Ising model on the tetragonal lattice of chains, with J₁, J₂, J₃ and J₃′

The infinite tetragonal lattice of chains consists of the integer points (x, y, z), with metric R² = 3x² + 3y² + z². Each site has a spin σ = ±1, and H = Σ J σᵢσⱼ, counting each pair once, with couplings labelled by symmetry class.

class | R² | example | pairs per site
1 | 1 | (0,0,0) to (0,0,1) | 1
2 | 3 | (0,0,0) to (1,0,0) | 2
3 | 4 | (0,0,0) to (1,0,1), Δz = ±1 | 4
3′ | 4 | (0,0,0) to (0,0,2), Δz = ±2 | 1

Bound the ground-state energy per site, E₀, for (J₁, J₂, J₃, J₃′) = (8, 4, 1, 4), (6, −3, −2, 4), (1, 1, 1, 1) and (−5, 1, −1, 1).

With spatial averages C = ⟨σᵢσⱼ⟩, the energy per site is E = J₁C₁ + 2J₂C₂ + 4J₃C₃ + J₃′C₃′. An inequality that holds in every state of a small cluster can be averaged over all the cluster's symmetry images. That makes it a linear constraint on these moments in any configuration, periodic or not. Below, a, b, c, … are the values on a cluster's sites, in order, and brackets give the classes of their pairs. Each step adds a constraint that the last optimum violates, and minimizes E again. The steps were picked from a wider search, with the final certificate known.

For (8, 4, 1, 4), E = 8C₁ + 8C₂ + 4C₃ + 4C₃′. Term by term, E ≥ −24 at the moments (C₁, C₂, C₃, C₃′) = (−1, −1, −1, −1).
On the right triangle a (0,0,0), b (1,0,0), c (0,0,1) [ac in class 1; ab in 2; bc in 3], ⟨(a+b+c)²⟩ = 3 + 2C₁ + 2C₂ + 2C₃ ≥ 1, as the sum is odd, so L₁ = 1 + C₁ + C₂ + C₃ ≥ 0. It was −2 at the last optimum; now linear programming gives E ≥ −16 at (−1, −1, 1, −1).
On the equilateral triangle a (0,0,0), b (1,0,1), c (0,0,2) [ab, bc in 3; ac in 3′], (a−b+c)² ≥ 1 gives L₂ = 1 − 2C₃ + C₃′ ≥ 0. It was −2; now E ≥ −12 at (−1, 0, 0, −1).
The certificate is E + 12 = 8L₁ + 2L₂ + 2(1 + C₃′), in which no term is negative. From above, a search of periodic cells suggests σ = −1 only where 2x + 2y + z ≡ 0, 1 mod 4 (4-site cell). Per cell 2 of 4, 8 of 8, 8 of 16 and 4 of 4 pairs are antiparallel, and the moments are (0, −1, 0, −1), so E₀ = −12.
Relative to the ordering energy (a uniformly random configuration’s energy minus this one’s), 12, the gap went 100%, 33%, 0, and dropping one constraint reopens it to 100% (L₁) or 33% (L₂). The simpler choice of σ = −1 only where x + y + z ≡ 0 mod 2 (2-site cell) has moments (−1, −1, 1, 1), so the certificate's nonzero term is 1 + C₃′ = 2, and it lies 2·2 = 4 above the lower bound.

For (6, −3, −2, 4), E = 6C₁ − 6C₂ − 8C₃ + 4C₃′. With L₁ and L₂, E ≥ −16 at (−1, 1, 1, 1).
On the sites of L₁, (a−b+c)² ≥ 1 gives L₃ = 1 + C₁ − C₂ − C₃ ≥ 0. It was −2; now E ≥ −10 at (−1, 0, 0, −1).
The certificate is E + 10 = L₂ + 6L₃ + 3(1 + C₃′). Take σ = −1 only where z ≡ 0, 1 mod 4 (4-site cell). Per cell 2 of 4, 0 of 8, 8 of 16 and 4 of 4 pairs are antiparallel, and the moments are (0, 1, 0, −1), so E₀ = −10.
Relative to the ordering energy, 10, the gap went 60%, 0, and dropping one constraint reopens it to 20% (L₂) or 60% (L₃). The simpler choice of σ = −1 only where x + y + z ≡ 0 mod 2 (2-site cell) has moments (−1, −1, 1, 1), so the certificate's nonzero term is 1 + C₃′ = 2, and it lies 3·2 = 6 above the lower bound.

For (1, 1, 1, 1), E = C₁ + 2C₂ + 4C₃ + C₃′. With L₁ to L₃, E ≥ −6 at (1, −1, −1, −1).
On the sites of L₂, (a+b+c)² ≥ 1 gives L₄ = 1 + 2C₃ + C₃′ ≥ 0. It was −2; now E ≥ −4 at (1, −1, −1, 1).
The certificate is E + 4 = L₁ + L₄ + (1 + C₂) + (1 + C₃). Take σ = −1 only where x + y ≡ 0 mod 2 (2-site cell). Per cell 0 of 2, 4 of 4, 8 of 8 and 0 of 2 pairs are antiparallel, which matches the optimum, so E₀ = −4.
Relative to the ordering energy, 4, the gap went 50%, 0, and dropping one constraint reopens it to 50% (L₁) or 50% (L₄). For general couplings the multipliers are J₁ on L₁, J₃′ on L₄, 2J₂ − J₁ on (1 + C₂) and 4J₃ − J₁ − 2J₃′ on (1 + C₃). Varying J₂ alone, the proof holds for J₂ ≥ 1/2. Below 1/2 the structure is beaten by σ = −1 only where z ≡ 0 mod 2 (2-site cell), with moments (−1, 1, −1, 1).

For (−5, 1, −1, 1), E = −5C₁ + 2C₂ − 4C₃ + C₃′. With L₁ to L₄, E ≥ −10 at (1, −1, 1, 1).
On the sites of L₁, (a+b−c)² ≥ 1 gives L₅ = 1 − C₁ + C₂ − C₃ ≥ 0. It was −2; now E ≥ −6 at (1, 0, 0, −1).
The certificate is E + 6 = L₂ + 2L₅ + 3(1 − C₁). Take σ = +1 everywhere. Per cell 0 of 1, 0 of 2, 0 of 4 and 0 of 1 pairs are antiparallel, and the moments are (1, 1, 1, 1), so E₀ = −6.
Relative to the ordering energy, 6, the gap went 67%, 0, and dropping one constraint reopens it to 33% (L₂) or 67% (L₅).

The searches whose results were kept took under 0.01 s, with candidate clusters and inequalities already listed.